Two-photon Rabi model: which of two sectors lies lower

A doublet (σz = ±1, σ₊ = σ₋† = |↑⟩⟨↓|) couples to an untruncated oscillator a. In units of a's quantum,
H = a†a + 0.5σz + 0.4(a² + a†²)(σ₊ + σ₋).
E₁ is the lowest energy among the states that H connects to |0,↓⟩ (no quanta), and E₂ the same for |1,↓⟩. Enclose E₂ − E₁.

Bounds are rounded outwards (lower ones down, upper ones up), and pivots are rounded down. Gaps come from the printed numbers.

First sector. a²σ₊ annihilates |0,↓⟩, and a†²σ₊ and a†²σ₋ alternately generate |0,↓⟩, |2,↑⟩, |4,↓⟩, |6,↑⟩, |8,↓⟩, …. In this chain d(n) = ⟨n|H|n⟩ and β(n) = ⟨n−1|H|n⟩², counting sites from 0.
|4j,↓⟩: d(2j) = 4j − 0.5, β(2j) = 0.16(4j)(4j−1).
|4j+2,↑⟩: d(2j+1) = (4j+2) + 0.5 = 4j + 2.5, β(2j+1) = 0.16(4j+2)(4j+1).
Thus d = −0.5, 2.5, 3.5, 6.5, 7.5, 10.5, 11.5, 14.5, … and β = 0, 0.32, 1.92, 4.8, 8.96, 14.4, 21.12, 29.12, ….

Second sector. a²σ₊ annihilates |1,↓⟩, and a†²σ₊ and a†²σ₋ alternately generate |1,↓⟩, |3,↑⟩, |5,↓⟩, |7,↑⟩, |9,↓⟩, ….
|4j+1,↓⟩: d(2j) = (4j+1) − 0.5 = 4j + 0.5, β(2j) = 0.16(4j+1)(4j).
|4j+3,↑⟩: d(2j+1) = (4j+3) + 0.5 = 4j + 3.5, β(2j+1) = 0.16(4j+3)(4j+2).
Thus d = 0.5, 3.5, 4.5, 7.5, 8.5, 11.5, 12.5, 15.5, … and β = 0, 0.96, 3.2, 6.72, 11.52, 17.6, 24.96, 33.6, ….

In the first sector, ψ = (50, −11, 4, −1) has Σψ² = 2638 and Σdψ² = −1250 + 302.5 + 56 + 6.5 = −885, and the links subtract 2(550√0.32 + 44√1.92 + 4√4.8) ≥ 761.7, so ⟨H⟩ ≤ (−885 − 761.7)/2638 ≤ −0.624. For any weight q > 0, a link can lower the energy by at most qψ(n)² + (β/q)ψ(n−1)², by a completed square. So H ≥ diag R, with R(n) = d(n) − q(n) − β(n+1)/q(n+1) and q(0) = 0. In the second sector, q(2j) = 0.64(4j+1) and q(2j+1) = 0.64(4j+3) give, for n ≥ 1,
R(2j) = 4j + 0.5 − 0.64(4j+1) − 0.25(4j+2) = 0.44j − 0.64,
R(2j+1) = 4j + 3.5 − 0.64(4j+3) − 0.25(4j+4) = 0.44j + 0.58.
Beyond site 3, R(n) ≥ R(4) = 0.24 ≥ x = 0.097, so there the pivots of H − x, eliminated inwards by p(n) = d(n) − x − β(n+1)/p(n+1), are at least q(n). From q(4) = 5.76, rounding down:
p(3): 7.403 − 11.52/5.76 → 5.403
p(2): 4.403 − 6.72/5.403 → 3.159
p(1): 3.403 − 3.2/3.159 → 2.39
p(0): 0.403 − 0.96/2.39 → 0.001
All are positive, so E₂ ≥ 0.097 > −0.624 ≥ E₁.

Conversely, for E₂, ψ = (50, −20, 10, −4) has Σψ² = 3016 and Σdψ² = 1250 + 1400 + 450 + 120 = 3220, and the links subtract 2(1000√0.96 + 200√3.2 + 40√6.72) ≥ 2882.5, so ⟨H⟩ ≤ (3220 − 2882.5)/3016 ≤ 0.112. For E₁, q(2j) = 0.64(4j) and q(2j+1) = 0.64(4j+2) give
R(2j) = 4j − 0.5 − 0.64(4j) − 0.25(4j+1) = 0.44j − 0.75,
R(2j+1) = 4j + 2.5 − 0.64(4j+2) − 0.25(4j+3) = 0.44j + 0.47.
Beyond site 3, R(n) ≥ R(4) = 0.13 ≥ x = −0.628, and from q(4) = 5.12:
p(3): 7.128 − 8.96/5.12 → 5.378
p(2): 4.128 − 4.8/5.378 → 3.235
p(1): 3.128 − 1.92/3.235 → 2.534
p(0): 0.128 − 0.32/2.534 → 0.001
Hence 0.721 ≤ E₂ − E₁ ≤ 0.112 + 0.628 = 0.74.

With more digits, and the two gaps' sum relative to the splitting of about 0.726:
last site kept | E₁ | E₂ | both gaps/splitting | decided | time
1 | [−0.635, −0.603] | [−0.20, 0.21] | 0.61 | yes | 6 ms
2 | [−0.6300, −0.6205] | [0.085, 0.136] | 0.083 | yes | 6 ms
4 | [−0.62605, −0.62555] | [0.0985, 0.1036] | 0.0077 | yes | 6 ms
6 | [−0.625871, −0.625842] | [0.09987, 0.10031] | 6.5e-4 | yes | 6 ms
8 | [−0.6258612, −0.6258594] | [0.099990, 0.100026] | 5.2e-5 | yes | 7 ms
So 0.725849 ≤ E₂ − E₁ ≤ 0.725888 from the last row, against 1 without the coupling. The last row's upper states have ⟨a†a⟩ ≈ 0.136 and ⟨σz⟩ ≈ −0.904, against ⟨a†a⟩ ≈ 1.52 and ⟨σz⟩ ≈ −0.711 (uncertified).

With the couplings scaled by λ:
λ | E₂ − E₁
0.25 | [0.986, 0.987]
0.5 | [0.944, 0.945]
0.75 | [0.865, 0.866]
1 | [0.725, 0.726]